Temple and Lehmann bounds for the Hellmann pseudopotential in the s wave

In the continuum in three dimensions, H = −½∇² + V(r) in atomic units, with V(r) = −1/r + 5e^(−0.5r)/r. Bound the lowest level E with ℓ = 0, using N-term polynomials in r times r e^(−0.09r) or in r² times r e^(−0.005r²) as reduced radial functions. Errors are relative to the binding energy.

Bounds are rounded outwards (lower ones down, upper ones up), and Temple's parameter ρ is rounded down. Errors and the gap come from the printed numbers.

Temple's bound, E ≥ ⟨H⟩ − σ²/(ρ − ⟨H⟩) with σ² = ⟨H²⟩ − ⟨H⟩², follows from (H − E)(H − ρ) ≥ 0. It needs a ρ above ⟨H⟩ and no higher than the rest of this sector's spectrum. Interval arithmetic shows V ≥ −0.03607 − 0.12158122545 sech²(0.087r). That Pöschl–Teller potential, a constant plus ½[α²s(s − 1)/sinh²(αr) − α²b(b + 1) sech²(αr)] with α = 0.087, s = 1 and b = 5.19, adds ½[−α²(b − s − 2n)²] to that constant for n nodes. It therefore has its second level at −0.03607 + ½[−(0.087·2.19)²] ≈ −0.05422, so take ρ = −0.055. For reference, node counting gives −0.0828037 < E < −0.0828036. The tables give the N-term Ritz upper bound, that state's variance and Temple bound, and Lehmann's lower bound. Brackets give errors from the middle of the node count's interval.

For u = r e^(−0.09r), Hu/u = −0.91/r − 0.00405 + 5e^(−0.5r)/r. ⟨1/r⟩ = 0.09 and ⟨e^(−0.5r)/r⟩ = 729/115600 ≈ 0.00630623, so ⟨H⟩ ≈ −0.0544189. The square is 0.8281/r² + 0.007371/r + 0.0000164025 − 9.1e^(−0.5r)/r² − 0.0405e^(−0.5r)/r + 25e^(−r)/r², so ⟨H²⟩ ≈ 0.013415 + 0.000663 + 0.000016 − 0.039023 − 0.000255 + 0.061780 ≈ 0.036596 and σ² ≈ 0.03363. As ⟨H⟩ isn't below ρ, there is no lower bound yet.
With u normalized and ru added, the matrices of 1, H and H² are S ≈ [[1, 16.6667], [16.6667, 370.37]], H ≈ [[−0.0544189, −0.884761], [−0.884761, −15.7575]] and G ≈ [[0.0365963, 0.0651588], [0.0651588, 0.831346]]. From the unrounded entries, Ritz's equation is λ² + 0.0693426λ + 0.000806802 ≈ 0.
N | Ritz | its σ² | its Temple bound | Lehmann
1 | −0.0544 (34%) | 0.0336 | none | none
2 | −0.0545 (34%) | 0.0404 | none | none
3 | −0.06068 (27%) | 0.0128 | −2.32 (2700%) | −0.328 (296%)
4 | −0.0683 (18%) | 0.00345 | −0.328 (296%) | −0.1250 (51%)
6 | −0.0780 (5.8%) | 0.00262 | −0.192 (132%) | −0.1175 (42%)
8 | −0.0805 (2.8%) | 0.00970 | −0.461 (457%) | −0.1021 (23%)
At N = 8 (50 ms), the Ritz state's innermost 1% of probability carries 98% of σ², and its outermost 1% carries under 1%.

For u = r e^(−0.005r²), Hu/u = −1/r + 0.015 − 0.00005r² + 5e^(−0.5r)/r. ⟨1/r⟩ = 0.2/√π ≈ 0.1128379, ⟨r²⟩ = 150 and ⟨e^(−0.5r)/r⟩ ≈ 0.007434735, so ⟨H⟩ ≈ −0.0681642. The square is 1/r² − 0.03/r + 0.000225 + 0.0001r − 0.0000015r² + 0.0000000025r⁴ − 10e^(−0.5r)/r² + 0.15e^(−0.5r)/r − 0.0005r e^(−0.5r) + 25e^(−r)/r², so ⟨H²⟩ ≈ 0.020000 − 0.003385 + 0.000225 + 0.001128 − 0.000225 + 0.000094 − 0.042161 + 0.001115 − 0.000060 + 0.055352 ≈ 0.032083 and σ² ≈ 0.027437. Temple subtracts 0.027437/0.013164 ≈ 2.084.
Adding r²u gives S ≈ [[1, 150], [150, 37500]], H ≈ [[−0.0681642, −10.3087], [−10.3087, −2023]] and G ≈ [[0.0320832, 0.762684], [0.762684, 122.676]]. From the unrounded entries, Ritz's equation is λ² + 0.0991037λ + 0.00210849 ≈ 0. Lehmann's bound, the best Temple bound in the span, is the root below ρ of det(G − ρH − λ(H − ρS)), here λ² + 0.373006λ − 0.0599013 ≈ 0.
N | Ritz | its σ² | its Temple bound | Lehmann
1 | −0.0681 (18%) | 0.0274 | −2.16 (2510%) | −2.16 (2510%)
2 | −0.06817 (18%) | 0.0262 | −2.06 (2390%) | −0.495 (498%)
3 | −0.0698 (16%) | 0.0177 | −1.27 (1430%) | −0.1478 (78%)
4 | −0.07219 (13%) | 0.01203 | −0.773 (834%) | −0.1144 (38%)
6 | −0.0762 (8.0%) | 0.00642 | −0.380 (359%) | −0.0999 (21%)
8 | −0.0788 (4.8%) | 0.00376 | −0.237 (186%) | −0.0949 (15%)
At N = 8 (1.9 s), the Ritz state's innermost 1% of probability carries 89% of σ², and its outermost 1% carries 2%. The node count's ρ = −0.0427 would take Lehmann's bound to −0.082895 (0.11%).

With ρ = −0.055, the tables give at best −0.0949 ≤ E ≤ −0.0805, a gap of 17%.